Local energies for the five-state quantum Potts model on two triangles that share a side

The bonds ⟨ij⟩ are 1–2, 1–3, 2–3, 2–4, 3–4. Each site has one of five colours. A bond with equal colours has energy J, and each change of one site's colour has amplitude −h. Enclose the lowest eigenvalue E₀ for
  (a) J = −1; h = 2
  (b) J = −1; h = 1

Bounds are rounded outwards (lower ones down, upper ones up). Percentages come from the rounded numbers as printed.

(a) No off-diagonal element is positive, so by Perron–Frobenius some ground state is nonnegative and has every symmetry. Up to the site permutations (1 4) and (2 3), and renaming the colours, the amplitudes (with their weights) are ψ₁ on AAAA (5), ψ₂ on AAAB (40), ψ₃ on AABA (40), ψ₄ on AABB (40), ψ₅ on AABC (240), ψ₆ on ABBA (20), ψ₇ on ABBC (60), ψ₈ on ABCA (60), ψ₉ on ABCD (120). The weight w counts the configurations that share an amplitude. H is symmetric for the squared norm Σ wψ², and ⟨H⟩ = Σ wψ(Hψ)/Σ wψ². On the amplitudes, H acts as
  (Hψ)₁ = −5ψ₁ − 16ψ₂ − 16ψ₃
  (Hψ)₂ = −2ψ₁ − 9ψ₂ − 4ψ₄ − 12ψ₅ − 2ψ₆ − 6ψ₇
  (Hψ)₃ = −2ψ₁ − 8ψ₃ − 4ψ₄ − 12ψ₅ − 2ψ₆ − 6ψ₈
  (Hψ)₄ = −4ψ₂ − 4ψ₃ − 2ψ₄ − 24ψ₅
  (Hψ)₅ = −2ψ₂ − 2ψ₃ − 4ψ₄ − 13ψ₅ − 2ψ₇ − 2ψ₈ − 8ψ₉
  (Hψ)₆ = −4ψ₂ − 4ψ₃ − ψ₆ − 12ψ₇ − 12ψ₈
  (Hψ)₇ = −4ψ₂ − 8ψ₅ − 4ψ₆ − 9ψ₇ − 8ψ₉
  (Hψ)₈ = −4ψ₃ − 8ψ₅ − 4ψ₆ − 8ψ₈ − 8ψ₉
  (Hψ)₉ = −16ψ₅ − 4ψ₇ − 4ψ₈ − 8ψ₉
The row sums are −37, −35, −34, −34, −33, −33, −33, −32, −32, so E₀ ≥ −37 (Gershgorin).

For any positive ψ, the lowest level is a weighted average of the entry-by-entry ratios Hψ/ψ, as the overlap of ψ with that nonnegative ground state shows. So the least ratio is a lower bound (Barta), while ⟨H⟩ is an upper bound. ψ = (6, 6, 5, 5, 5, 5, 5, 5, 5) gives Hψ = (−206, −186, −172, −174, −167, −169, −169, −160, −160), with ratios of about −34.33, −31, −34.4, −34.8, −33.4, −33.8, −33.8, −32, −32. The least gives E₀ ≥ −174/5 = −34.8, and ⟨H⟩ = (−6180 − 44640 − 34400 − 34800 − 200400 − 16900 − 50700 − 48000 − 96000)/(180 + 1440 + 1000 + 1000 + 6000 + 500 + 1500 + 1500 + 3000) ≤ −33.0037.

ψ = (20, 18, 17, 17, 16, 16, 16, 15, 15) gives Hψ = (−660, −590, −558, −558, −528, −528, −528, −500, −500), with ratios of about −33, −32.78, −32.82, −32.82, −33, −33, −33, −33.33, −33.33. The least gives E₀ ≥ −100/3 ≥ −33.3334, and ⟨H⟩ = (−66000 − 424800 − 379440 − 379440 − 2027520 − 168960 − 506880 − 450000 − 900000)/(2000 + 12960 + 11560 + 11560 + 61440 + 5120 + 15360 + 13500 + 27000) ≤ −33.0407.

Hence −33.3334 ≤ E₀ ≤ −33.0407, a gap of 1.0% of the trial energy's depth below the best unsymmetrized configuration (at −5). Numerically (uncertified) E₀ ≈ −33.0424, so the lower bound has over 99% of the slack.

(b) Now
  (Hψ)₁ = −5ψ₁ − 8ψ₂ − 8ψ₃
  (Hψ)₂ = −ψ₁ − 6ψ₂ − 2ψ₄ − 6ψ₅ − ψ₆ − 3ψ₇
  (Hψ)₃ = −ψ₁ − 5ψ₃ − 2ψ₄ − 6ψ₅ − ψ₆ − 3ψ₈
  (Hψ)₄ = −2ψ₂ − 2ψ₃ − 2ψ₄ − 12ψ₅
  (Hψ)₅ = −ψ₂ − ψ₃ − 2ψ₄ − 7ψ₅ − ψ₇ − ψ₈ − 4ψ₉
  (Hψ)₆ = −2ψ₂ − 2ψ₃ − ψ₆ − 6ψ₇ − 6ψ₈
  (Hψ)₇ = −2ψ₂ − 4ψ₅ − 2ψ₆ − 5ψ₇ − 4ψ₉
  (Hψ)₈ = −2ψ₃ − 4ψ₅ − 2ψ₆ − 4ψ₈ − 4ψ₉
  (Hψ)₉ = −8ψ₅ − 2ψ₇ − 2ψ₈ − 4ψ₉
The row sums are −21, −19, −18, −18, −17, −17, −17, −16, −16, so E₀ ≥ −21.

ψ = (5, 4, 4, 4, 3, 3, 3, 3, 3) gives Hψ = (−89, −67, −63, −60, −55, −55, −53, −50, −48), with ratios of about −17.8, −16.75, −15.75, −15, −18.33, −18.33, −17.67, −16.67, −16. The least gives E₀ ≥ −55/3 ≥ −18.3334, and ⟨H⟩ = (−2225 − 10720 − 10080 − 9600 − 39600 − 3300 − 9540 − 9000 − 17280)/(125 + 640 + 640 + 640 + 2160 + 180 + 540 + 540 + 1080) ≤ −17.0122.

ψ = (15, 12, 10, 10, 9, 9, 9, 8, 8) gives Hψ = (−251, −197, −172, −172, −154, −155, −155, −138, −138), with ratios of about −16.73, −16.42, −17.2, −17.2, −17.11, −17.22, −17.22, −17.25, −17.25. The least gives E₀ ≥ −69/4 = −17.25, and ⟨H⟩ = (−18825 − 94560 − 68800 − 68800 − 332640 − 27900 − 83700 − 66240 − 132480)/(1125 + 5760 + 4000 + 4000 + 19440 + 1620 + 4860 + 3840 + 7680) ≤ −17.0844.

Hence −17.25 ≤ E₀ ≤ −17.0844, a gap of 1.4% of the trial energy's depth below the best unsymmetrized configuration (at −5). Numerically E₀ ≈ −17.0906, so the lower bound has 96% of the slack.